The third gap of the optical superlattice 10 cos 6x − 10 cos 8x

An atom on the infinite line has H = −d²/dx² + V with V = 10 cos 6x − 10 cos 8x, of period π, in recoil units. Bound the gap between bands 3 and 4.

Bounds are rounded outwards (lower ones down, upper ones up). Percentages, and bounds on the gap for this V, come from the printed numbers.

V is even, so by Floquet theory gap n lies between the levels aₙ and bₙ that grow out of cos nx and sin nx. Here they are a₃ and b₃, of antiperiod π. Adding the amplitudes gives V ≥ v = −20.

a₃ is the second level among cos x, cos 3x, cos 5x, …, where
V cos x = 5 cos 5x − 5 cos 9x
V cos 3x = 5 cos 3x − 5 cos 5x + 5 cos 9x − 5 cos 11x
V cos 5x = 5 cos x − 5 cos 3x + 5 cos 11x − 5 cos 13x
Twice the mean of f(H − E)g, for f and g up to cos 5x, is the matrix

  [1 − E, 0, 5]
  [0, 14 − E, −5]
  [5, −5, 25 − E]

At E = 12.4 its pivots in Gaussian elimination (exact in sign) are −11.4, 1.60 and −0.832. As two are negative, min–max gives a₃ < 12.4. On the omitted waves H − E ≥ q² + v − E, where q ≥ 7 is the wave number. So the Schur complement is at least the matrix minus Σ uuᵀ/(q² + v − E), with u each wave's column of couplings. For the lower bound take E = 11.8:

omitted | u | denominator
cos 9x | (−5, 5, 0) | 81 − 20 − 11.8 = 49.2
cos 11x | (0, −5, 5) | 121 − 20 − 11.8 = 89.2
cos 13x | (0, 0, −5) | 169 − 20 − 11.8 = 137.2

The entries that change are
(1, 1): −10.8 − 25/49.2 ≈ −11.3081
(1, 2): 0 + 25/49.2 ≈ 0.5081
(2, 2): 2.2 − 25/49.2 − 25/89.2 ≈ 1.4116
(2, 3): −5 + 25/89.2 ≈ −4.7197
(3, 3): 13.2 − 25/89.2 − 25/137.2 ≈ 12.7375

The pivots become −11.3, 1.43 and 0.862. As only one is negative, a₃ ≥ 11.8.

b₃ is the second level among sin x, sin 3x, sin 5x, …, where
V sin x = −5 sin 5x + 10 sin 7x − 5 sin 9x
V sin 3x = −5 sin 3x + 5 sin 5x + 5 sin 9x − 5 sin 11x
V sin 5x = −5 sin x + 5 sin 3x + 5 sin 11x − 5 sin 13x
Up to sin 5x the matrix is

  [1 − E, 0, −5]
  [0, 4 − E, 5]
  [−5, 5, 25 − E]

At E = 3.3 its pivots are −2.30, 0.700 and −3.14. As two are negative, b₃ < 3.3. For the lower bound take E = 2.4:

omitted | u | denominator
sin 7x | (10, 0, 0) | 49 − 20 − 2.4 = 26.6
sin 9x | (−5, 5, 0) | 81 − 20 − 2.4 = 58.6
sin 11x | (0, −5, 5) | 121 − 20 − 2.4 = 98.6
sin 13x | (0, 0, −5) | 169 − 20 − 2.4 = 146.6

The entries that change are
(1, 1): −1.4 − 100/26.6 − 25/58.6 ≈ −5.5860
(1, 2): 0 + 25/58.6 ≈ 0.4266
(2, 2): 1.6 − 25/58.6 − 25/98.6 ≈ 0.9198
(2, 3): 5 + 25/98.6 ≈ 5.2535
(3, 3): 22.6 − 25/98.6 − 25/146.6 ≈ 22.1759

The pivots become −5.59, 0.952 and 1.73. As only one is negative, b₃ ≥ 2.4.

So 8.5 ≤ a₃ − b₃ ≤ 10. With other numbers of waves in each sector:

waves | b₃ | a₃ | uncertainty/gap | time
2 | [1.2, 4.1] | [4.9, 14.1] | 130% | 2 ms
3 | [2.45, 3.25] | [11.87, 12.33] | 14% | 2 ms
4 | [2.56, 3.10] | [11.87, 12.33] | 11% | 2 ms
5 | [2.61, 2.93] | [11.96, 12.10] | 4.9% | 4 ms
6 | [2.6640, 2.6669] | [11.982, 12.000] | 0.22% | 7 ms
7 | [2.66423, 2.66522] | [11.9848, 11.9861] | 0.025% | 3 ms
8 | [2.66424, 2.66519] | [11.98492, 11.98570] | 0.019% | 2 ms
9 | [2.66429, 2.66448] | [11.984978, 11.985016] | 0.0024% | 3 ms
10 | [2.66430374, 2.66430454] | [11.9849806, 11.9849853] | 5.9×10⁻⁵% | 3 ms

The gap therefore lies in [9.32067606, 9.32068156]. Against a₃ ≈ 11.9850, the upper bound from three waves, 12.3208, is 0.3358 too high and the lower one, 11.8731, is 0.1119 too low. Using the denominator for q = 7 throughout would leave it 1.2194 too low. Aronszajn's projection of V − v on the same waves leaves it 0.0915 too low.

Perturbatively, a₃ − b₃ is about twice the amplitude for scattering from wave number −3 to 3. Keeping only forward steps:
−3 → 3: 5
Twice that is about 10.0, which is 1.07 times the true value.

Changing one amplitude:

amplitude of cos 8x | a₃ − b₃
10 | [9.02, 9.03]
0 | [9.95, 9.96]
−5 | [9.75, 9.76]
−10 | [9.32, 9.33]
−20 | [8.50, 8.51]
−30 | [8.09, 8.10]